A moment bootstrap for the Hubbard model with exchange on a chain with hexagons and six sites per cell at n = 5/12

Spin-½ electrons move on an infinite one-dimensional lattice with sites A, B, C, D, E and F in each cell. Each cell's bonds, with the far end's cell offset in brackets, are of three types:
  α: A–C
  β: A–D, B–C, A–B(1), C–D(1)
  γ: B–F, D–E
Coordination numbers are 3 for A, B, C and D, and 1 for E and F.

  H = Σ_bonds [−t T_ij + J S_i·S_j] + Σ_sites U d_i,

with T_ij = Σ_σ (c†_iσ c_jσ + h.c.), n_i = n_i↑ + n_i↓, d_i = n_i↑ n_i↓ and S_i the spin at i. Here t = 1, J = 0.5 and U = 8. There are n = 5/12 electrons per site, or 5/2 per cell, and e is the ground-state energy per site. Which families of operators raise the lower bound on e most?

Bounds on e are rounded outwards (lower ones down, upper ones up). Gaps and percentages come from the rounded bounds.

For any operators O_a, the matrix ⟨O_a† O_b⟩ is positive semidefinite. The expectation values (moments) of a ground state averaged over the symmetries of H obey this. So the least energy of all symmetric moments that do, and that have the given density, is a lower bound, which a sum of squares certifies. Sites are named by position, so B1 is site B of cell 1. The equations of motion
  [c↑(A0), H] = 8 n↓(A0) c↑(A0) − [c↑(C0) + c↑(D0) + c↑(B1)] + 0.25([S(C0) + S(D0) + S(B1)]·σ c(A0))↑,
  [c↑(B1), H] = −[c↑(A0) + c↑(C1) + c↑(F1)] + 8 n↓(B1) c↑(B1) + 0.25([S(A0) + S(C1) + S(F1)]·σ c(B1))↑,
  [c↑(E0), H] = −c↑(D0) + 8 n↓(E0) c↑(E0) + 0.25(S(D0)·σ c(E0))↑
suggest which O to try, with σ the Pauli matrices.

Positive density matrices on single bonds, kept throughout, give e ≥ −1.0691. At that optimum the amplitudes g = ⟨c†_i↑ c_j↑⟩ around site A have Σg² = 3 × 0.250² ≈ 0.188, about at Pauli's limit ⟨n↑⟩(1 − ⟨n↑⟩) = 0.250 × 0.750 ≈ 0.188. Operators are taken from windows: those of radius 0 to 2, counted in bonds, around the sites A0 D0 hold 2, 6 and 12 sites. Taking as O every c_i and c†_i in the largest window gives −0.9522. That optimum has Σg² = 0.162² + 2 × 0.234² ≈ 0.136. The site is empty, spin up, spin down or doubly occupied with probabilities 0.4245, 0.2869, 0.2869 and 0.0017, for which Cauchy–Schwarz allows 0.2869(√0.4245 + √0.0017)² ≈ 0.138. Adding b_iσ = (2n_i,−σ − 1)c_iσ gives −0.8754. With windows of radius 0, 1 and 2 this bound is −1.0691, −0.9057 and −0.8754.

Upper bounds come from trial states. Uncorrelated sites, filled at random so as to minimize just the on-site terms, have energy 0. A Hartree–Fock state in a doubled cell (local spins up to 0.23, a net spin of 0.05 per site, densities that differ by up to 0.11 on equivalent sites) gives e ≤ −0.6334. Matrix-product states of bond dimension 16, 40 and 100 give e ≤ −0.7087, −0.7273 and −0.7338. A gap is the distance from a lower bound to −0.7338, relative to the energy 0.7338 gained over the uncorrelated sites.

Each round now tries every remaining family and keeps the best. One-site operators fill the window of radius 2, and the others that of radius 1, which has 5 bonds. Here a pair i, j is a bond; a triple i, j, k is any three connected sites; l is two bonds from i; ñ_i = n_i − 1. Adjoints and all spin components are included. The 3-site ρ is the density matrix of the sites A0 B0 C0, A0 D0 E0, A0 D0 B1 and A0 B1 C1. A ground state also has ⟨[H, O]⟩ = 0, which is tried for number-conserving O of low degree whose equation needs no new moments. Trials above a size limit were skipped. Each entry is the rise of the rounded lower bound, in percent of the distance 0.1416 from −0.8754 to the upper bound, and 0 stands for anything under 0.05.
family | new moments at first | round 1 | round 2 | round 3 | round 4 | round 5
{n_i, n_i², S_i, c†_i c_j} | 206 | 16.7 | 0.1 | 0.3 | 0 | not tried
{c_i c_i, c_i c_j} | 64 | 0 | 0 | 0 | 0 | 0.1
ñ_i c_j | 136 | 18.4 | 1.9 | 2.3 | kept | kept
S_i c_j | 152 | 52.3 | kept | kept | kept | kept
c†_i c_j c_j | 134 | 1.4 | 1.8 | 1.3 | 0.8 | kept
S_i S_j | 20 | 0 | 0 | 0 | 0 | 0
S_i b_j | 152 | 42.2 | 1.9 | 1.4 | not tried | not tried
c†_i c_j c_k | 731 | 11.9 | 5.6 | kept | kept | kept
c_i c_l | 34 | 0 | 0 | 0.3 | 0 | 0
S_i c_l | 234 | 4.4 | 4.4 | 2.2 | not tried | not tried
S_i S_l | 39 | 0 | 0 | 0 | 0 | not tried
3-site ρ | 242 | 28.7 | 1.7 | 1.6 | 0.3 | not tried
⟨[H, O]⟩ = 0 | 0 | no equations | 0.8 | 0.7 | 0.6 | 0.6
Once S_i c_j is in, the gain from ⟨[H, O]⟩ = 0 grows from 0% to 0.8%. Most of what S_i b_j offered in round 1 is also supplied by S_i c_j. Most of what 3-site ρ offered in round 1 is also supplied by S_i c_j.

In the ladder each row adds to those above it. The last columns are some uncertified means at one optimum. Sums and limits use their unrounded values.
added | moments | largest matrix | seconds for this solve alone | lower bound | gap | d_i on A and C | T_ij on α | T_ij on β | S_i·S_j on β | T_ij on γ | Σg² | its Cauchy–Schwarz limit
bonds only | 34 | 4 | <0.1 | −1.0691 | 46% | 0.000 | 1.000 | 1.000 | 0.000 | 0.707 | 0.188 | 0.125
c_i | 56 | 12 | <0.1 | −0.9522 | 30% | 0.002 | 0.649 | 0.936 | −0.093 | 0.527 | 0.136 | 0.138
b_i | 112 | 24 | <0.1 | −0.8754 | 19% | 0.002 | 0.617 | 0.781 | −0.113 | 0.621 | 0.100 | 0.139
S_i c_j | 264 | 34 | 0.1 | −0.8014 | 9.2% | 0.010 | 0.644 | 0.725 | −0.111 | 0.642 | 0.092 | 0.160
c†_i c_j c_k | 1147 | 70 | 3 | −0.7934 | 8.1% | 0.010 | 0.637 | 0.726 | −0.093 | 0.645 | 0.091 | 0.160
ñ_i c_j | 1341 | 80 | 4 | −0.7902 | 7.7% | 0.010 | 0.632 | 0.725 | −0.088 | 0.649 | 0.091 | 0.160
c†_i c_j c_j | 1567 | 90 | 4 | −0.7891 | 7.5% | 0.010 | 0.628 | 0.725 | −0.087 | 0.652 | 0.090 | 0.160
⟨[H, O]⟩ = 0 | 1567 | 90 | 5 | −0.7882 | 7.4% | 0.012 | 0.638 | 0.742 | −0.090 | 0.627 | 0.094 | 0.163

From the bound −0.7882 after round 5, leaving out c_i costs 0.0377; S_i c_j costs 0.0176; b_i costs 0.0074; c†_i c_j c_k costs 0.0073; ñ_i c_j costs 0.0024; c†_i c_j c_j costs 0.0012; ⟨[H, O]⟩ = 0 costs 0.0009.

The gap 0.0544 of the best bound splits among the terms of H by the difference of their uncertified means:
term | coefficient per site | mean in the bound | in the best trial state | part of the gap
d_i on A and C | 8/3 | 0.0120 | 0.0096 | −0.0064
d_i on B and D | 8/3 | 0.0103 | 0.0108 | 0.0013
d_i on E and F | 8/3 | 0.0004 | 0.0008 | 0.0011
T_ij on α bonds | −1/6 | 0.6385 | 0.5243 | 0.0190
S_i·S_j on α bonds | 1/12 | −0.0652 | −0.0351 | 0.0025
T_ij on β bonds | −2/3 | 0.7418 | 0.6684 | 0.0489
S_i·S_j on β bonds | 1/3 | −0.0897 | −0.0770 | 0.0042
T_ij on γ bonds | −1/3 | 0.6267 | 0.6690 | −0.0141
S_i·S_j on γ bonds | 1/6 | −0.0210 | −0.0334 | −0.0021

Result: −0.7882 ≤ e ≤ −0.7338, a gap of 7.4%. The best mean-field energy found, −0.6334, is too high by 0.1004 to 0.1548.